Traces of powers of H for five Pauli strings on four qubits

Each site has a spin ½ with Pauli matrices X, Y, Z, and a string is a product of these. From symmetries and four moments of the spectrum, bound the lowest eigenvalue E₀ of
  (a) H = −3X₄ − 4X₁X₂ − 3Y₂X₃ + 4Z₃Z₄ − 4X₃Y₄
  (b) H = −2X₄ − X₁X₂ − 2Y₂X₃ − 2Z₃Z₄ + 2X₃Y₄
  (c) H = X₄ + 2X₁X₂ − 2Y₂X₃ − 2Z₃Z₄ + 2X₃Y₄

Bounds are rounded outwards (lower ones down, upper ones up). Percentages come from the rounded numbers as printed.

(a) Let τ be the trace divided by 16, which picks out the constant term. Then τ(H) = 0 and τ(H²) = 9 + 16 + 9 + 16 + 16 = 66. The commuting pairs give
  2(−3X₄)(−4X₁X₂) = 24X₁X₂X₄
  2(−3X₄)(−3Y₂X₃) = 18Y₂X₃X₄
  2(−4X₁X₂)(4Z₃Z₄) = −32X₁X₂Z₃Z₄
  2(−4X₁X₂)(−4X₃Y₄) = 32X₁X₂X₃Y₄
  2(−3Y₂X₃)(−4X₃Y₄) = 24Y₂Y₄
  2(4Z₃Z₄)(−4X₃Y₄) = −32Y₃X₄
so H² = 66 + 24X₁X₂X₄ + 18Y₂X₃X₄ − 32X₁X₂Z₃Z₄ + 32X₁X₂X₃Y₄ + 24Y₂Y₄ − 32Y₃X₄. Pairing equal strings, τ(H³) = 0 and τ(H⁴) = 66² + 24² + 18² + 32² + 32² + 24² + 32² = 8904.

By Samuelson's inequality, a value taken by a fraction w of a list is within √(variance·(1/w − 1)) of its mean. With w = 1/16, E₀ ≥ −√(66·15) = −3√110 ≥ −31.4643. But X₁ and Y₁Y₂ commute with H and anticommute with each other, so every level is at least double. Then w = 1/8 and E₀ ≥ −√462 ≥ −21.4942.

The string Z₂X₃Z₄ anticommutes with every term, so −E₀ is a level of equal multiplicity, and E₀² fills at least 1/4 of the spectrum of H². For H², the variance is τ(H⁴) − τ(H²)². Here the mean is 66 and the variance is 8904 − 4356 = 4548. So E₀² ≤ 66 + √(4548·3) = 66 + 6√379, and E₀ ≥ −13.5207.

The best mixed state proportional to (H − b)² has as its energy the lower root of τ(H²)x² − τ(H³)x − τ(H²)². From 66x² − 4356 = 0, E₀ ≤ −√66 ≤ −8.1240. To do better, start from the uniform mixture with X₁X₂ = X₃Y₄ = 1, Z₃Z₄ = −1. With c = cos θ and s = sin θ, U = exp(iθG/2) has U†PU = cP + i·sPG if P anticommutes with G. Apply U in turn for
  G = X₃Z₄, c₁ = 12/13, s₁ = 5/13
  G = X₁Z₂X₃, c₂ = 12/13, s₂ = −5/13
Only products of the fixed strings have nonzero means in the starting state, so ⟨X₄⟩ = s₁ = 5/13, ⟨X₁X₂⟩ = c₂ = 12/13, ⟨Y₂X₃⟩ = −s₂ = 5/13, ⟨Z₃Z₄⟩ = −c₁c₂ = −144/169, ⟨X₃Y₄⟩ = c₁ = 12/13. This gives ⟨H⟩ = −3·(5/13) − 4·(12/13) − 3·(5/13) + 4·(−144/169) − 4·(12/13) = −2214/169 ≤ −13.1005.

Hence −13.5207 ≤ E₀ ≤ −13.1005, a gap of 3.2% of the trial energy's depth below the spectrum's mean (at 0). Numerically (uncertified) E₀ ≈ −13.1202, so the lower bound has 95% of the slack.

(b) Here τ(H²) = 4 + 1 + 4 + 4 + 4 = 17. The commuting pairs give
  2(−2X₄)(−X₁X₂) = 4X₁X₂X₄
  2(−2X₄)(−2Y₂X₃) = 8Y₂X₃X₄
  2(−X₁X₂)(−2Z₃Z₄) = 4X₁X₂Z₃Z₄
  2(−X₁X₂)(2X₃Y₄) = −4X₁X₂X₃Y₄
  2(−2Y₂X₃)(2X₃Y₄) = −8Y₂Y₄
  2(−2Z₃Z₄)(2X₃Y₄) = −8Y₃X₄
so H² = 17 + 4X₁X₂X₄ + 8Y₂X₃X₄ + 4X₁X₂Z₃Z₄ − 4X₁X₂X₃Y₄ − 8Y₂Y₄ − 8Y₃X₄. Pairing equal strings, τ(H³) = 0 and τ(H⁴) = 17² + 4² + 8² + 4² + 4² + 8² + 8² = 529.

With w = 1/16, E₀ ≥ −√(17·15) = −√255 ≥ −15.9688. Again every level is at least double. Then w = 1/8 and E₀ ≥ −√119 ≥ −10.9088.

The string Z₂X₃Z₄ anticommutes with every term, so E₀² fills at least 1/4 of the spectrum of H². Here the mean is 17 and the variance is 529 − 289 = 240. So E₀² ≤ 17 + √(240·3) = 17 + 12√5, and E₀ ≥ −6.6207.

From 17x² − 289 = 0, E₀ ≤ −√17 ≤ −4.1231. To do better, take these blocks side by side (unnormalized, with Z = 1 on ↑):
  |↑⟩ + |↓⟩ on site 1, with ⟨X₁⟩ = 1
  3i|↑↑↑⟩ + 2|↑↓↑⟩ + 4|↑↓↓⟩ + 4i|↓↑↑⟩ + 2i|↓↑↓⟩ + 3|↓↓↓⟩ on sites 2, 3 and 4, with ⟨X₂⟩ = 24/29, ⟨X₄⟩ = ⟨Y₂X₃⟩ = 16/29, ⟨X₃Y₄⟩ = −24/29, ⟨Z₃Z₄⟩ = 21/29
A term's mean is the product of its parts' means in the blocks. This gives ⟨H⟩ = −2·(16/29) − 24/29 − 2·(16/29) − 2·(21/29) + 2·(−24/29) = −178/29 ≤ −6.1379.

Hence −6.6207 ≤ E₀ ≤ −6.1379, a gap of 7.9% of the trial energy's depth below the spectrum's mean (at 0). Numerically E₀ ≈ −6.1567, so the lower bound has 96% of the slack.

(c) Here τ(H²) = 1 + 4 + 4 + 4 + 4 = 17. The commuting pairs give
  2(X₄)(2X₁X₂) = 4X₁X₂X₄
  2(X₄)(−2Y₂X₃) = −4Y₂X₃X₄
  2(2X₁X₂)(−2Z₃Z₄) = −8X₁X₂Z₃Z₄
  2(2X₁X₂)(2X₃Y₄) = 8X₁X₂X₃Y₄
  2(−2Y₂X₃)(2X₃Y₄) = −8Y₂Y₄
  2(−2Z₃Z₄)(2X₃Y₄) = −8Y₃X₄
so H² = 17 + 4X₁X₂X₄ − 4Y₂X₃X₄ − 8X₁X₂Z₃Z₄ + 8X₁X₂X₃Y₄ − 8Y₂Y₄ − 8Y₃X₄. Pairing equal strings, τ(H³) = 0 and τ(H⁴) = 17² + 4² + 4² + 8² + 8² + 8² + 8² = 577.

With w = 1/16, E₀ ≥ −√(17·15) = −√255 ≥ −15.9688. Again every level is at least double. Then w = 1/8 and E₀ ≥ −√119 ≥ −10.9088.

The string Z₂X₃Z₄ anticommutes with every term, so E₀² fills at least 1/4 of the spectrum of H². Here the mean is 17 and the variance is 577 − 289 = 288. So E₀² ≤ 17 + √(288·3) = 17 + 12√6, and E₀ ≥ −6.8114.

From 17x² − 289 = 0, E₀ ≤ −√17 ≤ −4.1231. To do better, start from the uniform mixture with X₁X₂ = X₃Y₄ = −1, Z₃Z₄ = 1. Apply U in turn for
  G = Y₂Y₃Z₄, c₁ = 15/17, s₁ = −8/17
  G = X₃Z₄, c₂ = 24/25, s₂ = 7/25
Then ⟨X₄⟩ = −s₂ = −7/25, ⟨X₁X₂⟩ = −c₁ = −15/17, ⟨Y₂X₃⟩ = −s₁ = 8/17, ⟨Z₃Z₄⟩ = c₁c₂ = 72/85, ⟨X₃Y₄⟩ = −c₂ = −24/25. This gives ⟨H⟩ = −7/25 + 2·(−15/17) − 2·(8/17) − 2·(72/85) + 2·(−24/25) = −33/5 = −6.6.

Hence −6.8114 ≤ E₀ ≤ −6.6, a gap of 3.2% of the trial energy's depth below the spectrum's mean (at 0). Numerically E₀ ≈ −6.6078, so the lower bound has 96% of the slack.